Partition function of an Ising spin glass on a random graph

Spins σ = ±1 on sites a to k have H = −ΣJσσ′ over 20 bonds.
J = 1: ad, bf, bi, cg, ci, dg, dk, eh, hj
J = −1: af, ai, bd, be, bh, ch, de, ei, fj, fk, hk
Bound ln Z at kT = 2.

Bounds are rounded outwards (lower ones down, upper ones up), and the gaps between them come from the printed numbers.

As a trial state, keep only the tree ad, af, be, bf, bh, bi, ci, dg, dk, hj. Correlations multiply along it, with t = tanh(1/2) = 0.4621, so the other bonds' J⟨σσ⟩ are: ai via fb, t³; bd via fa, t³; cg via ibfad, −t⁶; ch via ib, t³; de via afb, −t⁴; eh via b, t²; ei via b, t²; fj via bh, t³; fk via ad, t³; hk via bfad, −t⁵. Gibbs–Bogoliubov adds (2t² + 5t³ − t⁴ − t⁵ − t⁶)/T to 11 ln 2 + 10 ln cosh(1/2), so ln Z ≥ 9.247. Retuning the tree's correlations gives 9.724, with bi moving most, to 0.90.

If a random tree contains each bond with probability ρ, then H is the mean of tree models with couplings J/ρ, and convexity bounds ln Z from above. With the two trees
af, bh, bi, ch, de, dg, dk, ei, fj, fk
ad, ai, bd, be, bf, cg, ci, eh, hj, hk
equally likely, ln Z ≤ 11 ln 2 + 10 ln cosh(1) ≤ 11.963. Over all 24,473 spanning trees, ρ is the effective resistance: it runs from about 0.38 on be to about 0.66 on cg. The unrounded values give 12.026.

Any n sites can hold Σρ ≤ n − 1, and within that limit the best ρ evens out |J|/ρ. The densest part is the whole graph, with Σ|J| = 20 for ten tree bonds. So ln Z ≤ 11 ln 2 + 10 ln cosh(1) ≤ 11.963, whatever the signs.

Splitting Z by the relative signs of some spins merges them into one, which feels the sum of their fields. Each line bounds one branch's ln Z with its own best ρ, after any constant ΣJσσ′/T among the merged spins.
b = e: field −2d + f; −1/2 + 10 ln 2 + ln cosh(1) + 3 ln cosh(5/6) + 5 ln cosh(4/5) ≤ 9.2587
b = −e: field f − 2h + 2i; 1/2 + 10 ln 2 + 3 ln cosh(1) + 6 ln cosh(11/12) ≤ 10.9639
b = e = k: field −d − h; −1/2 + 9 ln 2 + 8 ln cosh(11/16) ≤ 7.4965
b = e = −k: field −3d + 2f + h; −1/2 + 9 ln 2 + ln cosh(3/2) + 2 ln cosh(1) + 5 ln cosh(4/5) ≤ 8.9151
b = −e = k: field d − 3h + 2i; 1/2 + 9 ln 2 + ln cosh(3/2) + 2 ln cosh(1) + 3 ln cosh(5/6) + 2 ln cosh(3/4) ≤ 9.9175
b = −e = −k: field −d + 2f − h + 2i; 1/2 + 9 ln 2 + 4 ln cosh(1) + 4 ln cosh(7/8) ≤ 9.8418
b = e = k = a: field −f − h − i; −1/2 + 8 ln 2 + 5 ln cosh(7/10) + 2 ln cosh(1/2) ≤ 6.422
b = e = k = −a: field −2d + f − h + i; −1/2 + 8 ln 2 + ln cosh(1) + 6 ln cosh(3/4) ≤ 7.029
b = e = −k = a: field −2d + f + h − i; −1/2 + 8 ln 2 + ln cosh(1) + 6 ln cosh(3/4) ≤ 7.029
b = e = −k = −a: field −4d + 3f + h + i; −1/2 + 8 ln 2 + ln cosh(2) + ln cosh(3/2) + 5 ln cosh(4/5) ≤ 8.680
b = −e = k = a: field 2d − f − 3h + i; 1/2 + 8 ln 2 + ln cosh(3/2) + ln cosh(1) + 3 ln cosh(5/6) + 2 ln cosh(3/4) ≤ 8.791
b = −e = k = −a: field f − 3h + 3i; 1/2 + 8 ln 2 + 2 ln cosh(3/2) + ln cosh(1) + 2 ln cosh(3/4) + 2 ln cosh(1/2) ≤ 8.947
b = −e = −k = a: field f − h + i; 1/2 + 8 ln 2 + 5 ln cosh(7/10) + 2 ln cosh(1/2) ≤ 7.422
b = −e = −k = −a: field −2d + 3f − h + 3i; 1/2 + 8 ln 2 + 2 ln cosh(3/2) + ln cosh(1) + 4 ln cosh(7/8) ≤ 9.559
The table sums Z over these branches and those of further splits, giving each its own retuned tree for the lower bound. The spins are picked greedily for the upper bound, in an untimed search. Gaps are relative to ln Z − 11 ln 2, which by enumeration is 2.571.
spins merged | ln Z ≥ | ln Z ≤ | gap | time
be | 9.830 | 11.131 | 51% | 0.1 s
bek | 9.958 | 10.786 | 32% | 0.2 s
beka | 10.032 | 10.568 | 21% | 0.3 s
bekaj | 10.110 | 10.404 | 11% | 0.4 s
bekajc | 10.173 | 10.359 | 7.2% | 0.4 s
bekajcd | 10.195 | 10.196 | 0.039% | 0.1 s

Of three rings of 3 bonds, bde is frustrated; of 16 rings of 4 bonds, adei, bdeh, bdei, bdkh, bfkh and fjhk are frustrated. Enumeration gives the levels −14 (×6), −12 (×14), −10 (×32), −8 (×74), … and ln Z = 10.196. Bethe's choice ρ = 1 gives 10.027, which the bounds already show to be too low. At other temperatures, without branching, ln Z is bounded as follows.
T | tree ≥ | exact | reweighted ≤
8 | 7.70 | 7.78 | 7.94
4 | 8.00 | 8.27 | 8.83
1 | 15.78 | 16.17 | 20.88
1/2 | 29.42 | 29.84 | 40.70